30 strictly correlated electrons in a power-law cloud

In continuous three-dimensional space, 30 electrons have a density ρ ∝ (1 + r²/4)⁻⁴. Pairs at distance d repel with w = exp(−d/2)/d. V is the least mean repulsion of any plan, a joint distribution of the 30 positions with density ρ.

Bounds on V are rounded outwards (lower ones down, upper ones up), and percentages come from the printed numbers unless stated otherwise.

A first bound uses only ∫r²ρ = 30·4 = 120. As Σ_{i<j} d² = 30Σ|r_i|² − |Σr_i|², the mean d² of the 435 pairs is at most (2/29)·120 ≈ 8.28, and since w is falling and convex in d², V is at least 435 times w at that d²: V ≥ 35.8.

Upper bounds. The mean number N(r) within r is 1, 2, … at r = 0.445, 0.575, 0.672, 0.755, 0.830, 0.900, 0.966, 1.03, 1.09, 1.15, 1.22, 1.28, 1.34, 1.41, 1.48, 1.55, 1.62, 1.70, 1.78, 1.87, 1.96, 2.07, 2.19, 2.33, 2.49, 2.69, 2.95, 3.33, 4.01. Cut ρ into 3000 thin shells of equal weight, deal them into 100 equally likely configurations, optimize each one's angles and rotate it at random. Placing electrons at N(r) = t, 1 + t, 2 + t, … for 0 < t < 1 gives V ≤ 88.641, the zigzag t, 2 − t, 2 + t, 4 − t, 4 + t, … gives 88.555, and annealing the deal gives 88.496 (85 s).

Lower bounds. Suppose w ≥ g = u(r) + u(r′) + Σ_{l≤L} K_l(r, r′) P_l(cos θ) at all radii and mutual angles θ, where each kernel K_l is positive semidefinite. Summed over all pairs and self-pairs, its term is a sum of squared multipole moments, which average at least those of ρ (zero for l > 0). So V ≥ 29∫ρu + ½∬ρρK₀ − ½Σ∫ρK_l(r, r). A semidefinite program finds g in 22 radial splines, and interval arithmetic checks it everywhere, lowering it slightly where needed. Gaps to the best plan are relative to its repulsion:
L | unknowns | V ≥ | gap | time | g at r = r′ = 1.5
0 | 253 | 42.255 | 52% | 6 s | 0.074
1 | 506 | 73.422 | 17% | 11 s | 0.163 + 0.157 cos θ
2 | 759 | 82.095 | 7.2% | 17 s | 0.200 + 0.212 cos θ + 0.087 P₂
3 | 1012 | 86.547 | 2.2% | 23 s | 0.228 + 0.264 cos θ + 0.151 P₂ + 0.062 P₃
4 | 1265 | 87.833 | 0.75% | 35 s | 0.242 + 0.294 cos θ + 0.190 P₂ + 0.095 P₃ + 0.031 P₄
6 | 1771 | 88.301 | 0.22% | 50 s | 0.255 + 0.322 cos θ + 0.228 P₂ + 0.133 P₃ + 0.063 P₄ + 0.023 P₅ + 0.004 P₆
8 | 2277 | 88.304 | 0.22% | 87 s | 0.254 + 0.320 cos θ + 0.226 P₂ + 0.131 P₃ + 0.061 P₄ + 0.022 P₅ + 0.003 P₆
Terms of g under 0.0005 in size are left out.

So 88.304 ≤ V ≤ 88.496. What follows is uncertified. In the best plan, multipole fluctuations account for 3% of the unrounded gap (l = 1), 2% (l = 2), 2% (l = 3), 3% (l = 4), 2% (l = 5) and 3% (l = 6). The rest is any other l, w − g on the plan's pairs, and discretization.

The bound's derivative approximates the Kantorovich potential v = δV/δρ; a trap −v would balance the repulsion. The last three columns are averages over the best plan, for an electron at r and for the count within r:
r | N(r) | ρ | v − v(5.9) | outward force | distance to nearest neighbour | count's variance
0.25 | 0.19 | 2.9 | 12.0 | 2.2 | 0.80 | 0.2
0.37 | 0.60 | 2.7 | 11.6 | 3.2 | 0.83 | 0.2
0.74 | 3.81 | 1.8 | 10.0 | 5.1 | 0.82 | 0.2
0.97 | 7.06 | 1.3 | 8.79 | 5.5 | 0.86 | 1.0
1.2 | 10.73 | 0.89 | 7.55 | 5.3 | 0.94 | 0.7
1.4 | 13.87 | 0.62 | 6.54 | 4.9 | 1.0 | 0.5
1.6 | 16.75 | 0.42 | 5.61 | 4.4 | 1.1 | 1.1
1.8 | 19.26 | 0.28 | 4.79 | 3.8 | 1.2 | 0.8
2.2 | 23.09 | 0.13 | 3.46 | 2.8 | 1.5 | 0.8
2.7 | 26.06 | 0.048 | 2.27 | 1.9 | 1.7 | 0.7
4.6 | 29.42 | 0.0019 | 0.373 | 0.45 | 3.3 | 0.2
5.9 | 29.80 | 0.00034 | 0 | 0.18 | 4.5 | 0.2

How closely the rounded series for g follow w at r = r′ = 1.5 (rounded and not yet lowered, they can slightly exceed it):
θ | w | L = 2 | L = 4
15° | 2.100 | 0.483 | 0.795
30° | 0.874 | 0.438 | 0.647
45° | 0.491 | 0.372 | 0.468
60° | 0.315 | 0.295 | 0.315
75° | 0.220 | 0.220 | 0.214
90° | 0.163 | 0.157 | 0.159
105° | 0.128 | 0.110 | 0.127
120° | 0.105 | 0.083 | 0.104
150° | 0.081 | 0.071 | 0.076
180° | 0.074 | 0.075 | 0.074

Each program's dual is a relaxed pair distribution. In any plan 30 + 2⟨Σ_{i<j} P_l(cos θ)⟩ is a mean square, but these distributions need to keep it nonnegative only for l ≤ L:
l | L = 2 | L = 4 | plan
1 | 0.3 | 0.3 | 0.3
2 | 0.8 | 1.3 | 1.2
3 | −409 | 1.7 | 2.6
4 | 303 | 7 | 6
5 | 20 | −192 | 14
6 | 295 | 212 | 8